First hole band in a continuum model of WSe₂/WS₂ at 1°

Take a moiré period of 7.6 nm and a mass of 0.43 mₑ, rounded so that a wave p = (h, j), in reciprocal vectors 60° apart, costs 81|p|² = 81(h² + hj + j²) meV. Summing over g = (1, 0), (−1, 1), (0, −1), and with illustrative couplings, one valley's holes see −16 Σ cos(g·r + 15°). K is (1/3, 1/3). With bands E₁(k) ≤ E₂(k) ≤ …, bound the first one's width W and the gap Δ = min E₂ − max E₁.

Bounds not marked as approximate are rounded outwards (lower ones down, upper ones up), scaled squared distances up and margins down. Percentages and bounds on W and Δ come from the printed numbers.

The potential is at least −46.4, so H ≥ 81|p|² − 46.4. Using that on the waves beyond a cutoff, in the Schur complement, gives a lower matrix to set against Ritz's. At Γ and ±K, combine each wave with its turns by 120°, which takes (1, 0) to (−1, 1), and by 240°, weighted by 1, ωᵐ and ω²ᵐ, with ω = exp(2πi/3). H conserves this rotation index m, and the waves with |p|² ≤ 1/3 give these small matrices:

k | m | diagonal entry | lowest level ≤ | with more waves
Γ | 0 | 0 | 0 | [−5.4, −5.3]
Γ | 1 | – | – | [71.6, 71.7]
Γ | 2 | – | – | [71.6, 71.7]
K | 0 | 27 − 16 cos 15° ≈ 11.55 | 11.6 | [8.1, 8.2]
K | 1 | 27 − 16 cos 135° ≈ 38.31 | 38.4 | [35.6, 35.7]
K | 2 | 27 − 16 cos 255° ≈ 31.14 | 31.2 | [29.9, 30.0]

Time reversal gives −K the levels of K, with m = 1 and 2 exchanged. In the whole zone |k| ≤ 1/√3, and one lower matrix serves for all levels below 70 if the omitted waves lie higher:

waves | omitted waves at least | upper − lower for E₁ and E₂ at the corners
13 | 81(√4 − 1/√3)² − 46.4 ≈ 118 | up to about 1.7
19 | 81(√7 − 1/√3)² − 46.4 ≈ 300 | up to about 0.011

The symmetry k → −k, the rotations and a mirror with complex conjugation leave 1/12 of the zone, a triangle with corners Γ = (0, 0), M = (1/2, 0) and K = (1/3, 1/3). Cut it into cells, and let μ ≤ E₁ be the lower matrix's least eigenvalue. For any point c, μ − 81|k − c|² is concave in k, so its least value at the corners bounds the whole cell. With rounded entries, four triangles give E₁ ≥ −5.5:

corners | μ there | c | 81 × squared distance to c | least difference
Γ, (1/4, 0), (1/12, 1/12) | −5.4, −1.2, −3.9 | (0.02, 0) | 0.1, 4.3, 1.4 | −5.5
(1/12, 1/12), (1/4, 0), (1/6, 1/6) | −3.9, −1.2, 0.1 | (1/12, 1/12) | 0, 1.7, 1.7 | −3.9
(1/6, 1/6), M, K | 0.1, 6.0, 8.1 | (0.19, 0.16) | 0.1, 5.9, 6.2 | 0.0
(1/4, 0), M, (1/6, 1/6) | −1.2, 6.0, 0.1 | (0.24, 0.02) | 0.1, 5.1, 1.4 | −1.3

From above, freeze each cell's lowest state at its centre. Its energy is convex in k, so the corners prove E₁ ≤ 11.9:

corners | frozen state's energy there
Γ, M, (1/6, 1/6) | −3.9, 11.9, 0.4
(1/6, 1/6), (1/3, 1/12), (1/4, 1/4) | 0.6, 3.9, 6.1
(1/4, 1/4), (1/3, 1/12), K | 5.8, 4.9, 11.2
(1/3, 1/12), M, K | 5.2, 7.2, 11.2

E₂ is bounded from below like E₁, after adding to the lower matrix a large multiple of the projector on the centre's lowest state, which has rank one. Conversely, E₁ ≤ −5.303 at Γ, E₁ ≥ 8.177 at K and E₂ ≤ 25.974 at M, so Δ ≤ 17.797 and W ≥ 13.480. The slack is the distance to that, as a share of it. Now bisect the worst cell repeatedly, each half keeping its parent's bound if that is better. Here the corner values and distances aren't rounded.

triangles, at most | min E₁ ≥ | max E₁ ≤ | min E₂ ≥ | W ≤ | slack | time
4 | −5.4 | 11.9 | 23.0 | 17.3 | 28% | 69 ms
16 | −5.31 | 8.39 | 25.93 | 13.70 | 1.6% | 0.3 s
64 | −5.304 | 8.186 | 25.967 | 13.490 | 0.074% | 0.9 s

So 13.480 ≤ W ≤ 13.490 and 17.781 ≤ Δ ≤ 17.797 meV. The band is isolated, with Δ/W ≥ 1.3, and has m = 0, 0 and 0 at Γ, K and −K.

As the amplitude varies from its 16 meV, these are the lowest state's m and the least margin by which it lies below the next:

amplitude | Γ | K | −K
2 | 0, by 79 | 0, by 2.4 | 0, by 2.4
6 | 0, by 76 | 0, by 7.7 | 0, by 7.7
20 | 0, by 74 | 0, by 27 | 0, by 27
60 | 0, by 100 | 0, by 85 | 0, by 85